The lowest band of a two-dimensional electron in a reversing magnetic field

H = −∂²/∂x² + (−i∂/∂y − A(x))² + V(x) acts in the continuum plane. The field B = A′ is 2 for x < 0, −0.5 for 0 < x < 1 and 1 for x > 1, and A(0) = 0. V is −0.5 for 0 < x < 1, and otherwise 0. Enclose E, the bottom of the spectrum.

Bounds are rounded outwards (lower ones down, upper ones up), and the least values of G and the parabolas' minima are rounded down. Gaps come from the printed numbers.

Here A = 2x, −½x and x − 1.5 in turn. For ψ = e^(iky)f(x), the potential for f is (A − k)² + V, with lowest level E(k). The commutator of the two velocities gives H ≥ B + V ≥ −1. Keeping some kinetic energy, H ≥ −0.6975∂²/∂x² + 0.55B + V, a potential with steps 1.1, −0.775 and 0.55 whose spectrum starts above 0.260.

From above, take f = 3 + 2x − x² on −1 < x < 3, and 0 elsewhere.
x | ∫f² | ∫f′² | ∫Af² | ∫A²f²
−1 to 0 | 53/15 | 28/3 | −29/15 | 172/105
0 to 1 | 203/15 | 4/3 | −221/60 | 533/420
1 to 3 | 256/15 | 32/3 | 32/15 | 352/105
The best k is ⟨A⟩ ≈ −0.1021, with energy 0.6250 + 0.1834 − 0.0104 − 0.1982 (the last from V), so E ≤ 0.600.

At k = −0.2, for any continuous F, expanding ∫(f′ + Ff)² ≥ 0 bounds E(k) by the least of G = F′ − F² + (A + 0.2)² + V.
x | F | G | least
below −0.5 | −0.52 + 1.6x | 1.3696 + 2.464x + 1.44x² | 0.315
−0.5 to −0.25 | −0.6 + 1.44x | 1.12 + 2.528x + 1.9264x² | 0.337
−0.25 to 0 | −0.67 + 1.16x | 0.7511 + 2.3544x + 2.6544x² | 0.328
0 to 0.25 | −0.67 + 1.24x | 0.3311 + 1.4616x − 1.2876x² | 0.331
0.25 to 0.5 | −0.6 + 0.96x | 0.14 + 0.952x − 0.6716x² | 0.336
0.5 to 0.75 | −0.54 + 0.84x | 0.0884 + 0.7072x − 0.4556x² | 0.328
0.75 to 1 | −0.51 + 0.8x | 0.0799 + 0.616x − 0.39x² | 0.305
1 to 1.25 | −0.19 + 0.48x | 2.1339 − 2.4176x + 0.7696x² | 0.314
1.25 to 1.5 | −0.34 + 0.6x | 2.1744 − 2.192x + 0.64x² | 0.326
1.5 to 1.75 | −0.4 + 0.64x | 2.17 − 2.088x + 0.5904x² | 0.324
1.75 to 2 | −0.4 + 0.64x | 2.17 − 2.088x + 0.5904x² | 0.323
above 2 | −0.92 + 0.9x | 1.7436 − 0.944x + 0.19x² | 0.571
So E(−0.2) ≥ 0.305, against an uncertified estimate of 0.406.

Outside −4.5 ≤ k ≤ 4, |A − k| ≥ 4 for 0 ≤ x ≤ 1. Any zero of A − k then has 2.5 magnetic lengths of uniform field on each side. Cut out with Neumann ends, that oscillator starts above 0.98|B|, and the potential is higher everywhere else, so E(k) ≥ 0.98. In between, E(k) − k² is a minimum of functions linear in k, so it's concave and lies above its chords. Fine step potentials bound E(k) at each node:
k | E(k) ≥ | parabola below E back to the last node (rounded) | its minimum
−4.5 | 1.999 | – | –
−3.2 | 1.997 | k² + 7.6985k + 16.3921 | 1.575 at −3.85
−2 | 1.854 | k² + 5.08083k + 8.01567 | 1.561 at −2.54
−0.6 | 0.518 | k² + 1.6457k + 1.1454 | 0.468 at −0.82
−0.2 | 0.406 | k² + 0.5200k + 0.4700 | 0.402 at −0.26
0 | 0.437 | k² + 0.3550k + 0.4370 | 0.405 at −0.18
0.2 | 0.517 | k² + 0.2000k + 0.4370 | 0.437 at 0
0.9 | 0.905 | k² − 0.5457k + 0.5861 | 0.511 at 0.27
2 | 0.999 | k² − 2.8145k + 2.6281 | 0.647 at 1.41
3 | 0.999 | k² − 5.0000k + 6.9990 | 0.749 at 2.50
4 | 0.999 | k² − 7.0000k + 12.9990 | 0.749 at 3.50
The weakest stretch, −0.6 to −0.2, gives E ≥ 0.402.

Finite elements at k = −0.21 give E ≤ 0.406375. Adding nodes where the bound is weakest, with each E(k) bounded to five places:
nodes | weakest k | lower | gap/max abs(B) | seconds
2 | −0.19 | −17 | 8.7 | 1
4 | 1.93 | −3.3 | 1.9 | 2
7 | −0.65 | 0.02 | 0.19 | 3
11 | −0.26 | 0.4028 | 0.0018 | 4
14 | −0.21 | 0.406300 | 3.8e-5 | 5
With 14 nodes, the parabolas stay above the unrounded upper bound outside [−0.22, −0.2], so any minimizing k lies there.

At k = −0.21, ⟨x⟩ ≈ 0.77, ⟨(A − k)²⟩ ≈ 0.189 and E″ ≈ 1.4, and the regions hold 0.1519, 0.4775 and 0.3706 of the state (uncertified). The band dips at least 0.593 below the bulk Landau level 1.